An electron in an island with two mirror planes and 10 facets

In nm, the crystal is cut out by z ≥ 0, z ≤ 3, x + y ≤ 7, x + z ≤ 6 and y + 2z ≤ 11, with their images under sign changes of x and y. Bound the lowest eigenvalue λ of the continuum −∇² with hard walls, and the confinement energy 38.1λ/m meV for an effective mass of m = 0.04 electron masses.

Bounds are rounded outwards (lower ones down, upper ones up). Gaps, percentages and energies in meV come from the printed bounds.

facet | copies | corners | area | distance from (0, 0, 3/2) | copies×area/distance
z = 0 | 1 | (−6, −1, 0), (0, −7, 0), (6, −1, 0), (6, 1, 0), (0, 7, 0), (−6, 1, 0) | 96 | 3/2 | 64
z = 3 | 1 | (−3, −4, 3), (−2, −5, 3), (2, −5, 3), (3, −4, 3), (3, 4, 3), (2, 5, 3), (−2, 5, 3), (−3, 4, 3) | 58 | 3/2 | 116/3
x + y = 7 | 4 | (6, 1, 0), (0, 7, 0), (0, 7, 2), (2, 5, 3), (3, 4, 3) | 25√2/2 | 7√2/2 | 100/7
x + z = 6 | 2 | (6, −1, 0), (6, 1, 0), (3, 4, 3), (3, −4, 3) | 15√2 | 9√2/4 | 40/3
y + 2z = 11 | 2 | (−2, 5, 3), (2, 5, 3), (0, 7, 2) | 2√5 | 8√5/5 | 5/2

The volume is 48 + 29 + 350/3 + 45 + 32/3 = 748/3, and a ball of that volume has a lower level (Faber–Krahn), so λ ≥ 0.6473. A trial state that is constant on scaled copies of the surface gives λ ≤ π²Σ(area/distance)/(3×volume) ≈ π²×132.79/(3×249.33), at most 1.753.

The section at height z has the area S = 96 − 4z − 2z² for 0 ≤ z ≤ 2 and 64 + 28z − 10z² for 2 ≤ z ≤ 3. By Faber–Krahn in the plane it costs at least V = (2.4048255…)²π/S, so the lowest level of −f″ + Vf is a lower bound. With each slab's least V, integrate −f″ + Vf = 1.3f downwards from f(3) = 0:

down to z | largest S | V ≥ | −f′/f
2.8 | 64.00 | 0.283 | 4.93
2.6 | 69.20 | 0.262 | 2.36
2.4 | 73.60 | 0.246 | 1.45
2.2 | 77.20 | 0.235 | 0.954
2 | 80.00 | 0.227 | 0.617
1.8 | 82.32 | 0.220 | 0.354
1.6 | 84.48 | 0.215 | 0.125
1.4 | 86.48 | 0.210 | −0.094
1.2 | 88.32 | 0.205 | −0.323
1 | 90.00 | 0.201 | −0.584
0.8 | 91.52 | 0.198 | −0.916
0.6 | 92.88 | 0.195 | −1.40
0.4 | 94.08 | 0.193 | −2.27
0.2 | 95.12 | 0.191 | −4.64
0 | 96.00 | 0.189 | −83

With no node, λ ≥ 1.3. Among states even under x → −x and y → −y, Liu's Crouzeix–Raviart bound (11660 faces) puts the first two levels above 1.16 and 1.63. Given the second, Lehmann–Goerisch turns each Ritz upper bound into a lower one, here with polynomials on 84 tetrahedra:

degree | functions | lower | upper | gap/upper | time
2 | 100 | 1.16 | 1.39 | 17% | 30 ms
3 | 348 | 1.3401 | 1.3456 | 0.41% | 70 ms
4 | 840 | 1.3437 | 1.3449 | 0.089% | 0.1 s
6 | 2892 | 1.34457 | 1.34470 | 0.0097% | 0.6 s

With 1.34457 ≤ λ ≤ 1.34470, the energy is 1280.70 to 1280.83 meV, of which Faber–Krahn proves 48% and the slices 97%. The lowest level that is odd under x → −x lies in [1.8182, 1.8243], by the same method, so it is 451.0 to 457.0 meV higher. The lowest level that is odd under y → −y lies in [1.6157, 1.6176], by the same method, so it is 258.1 to 260.1 meV higher.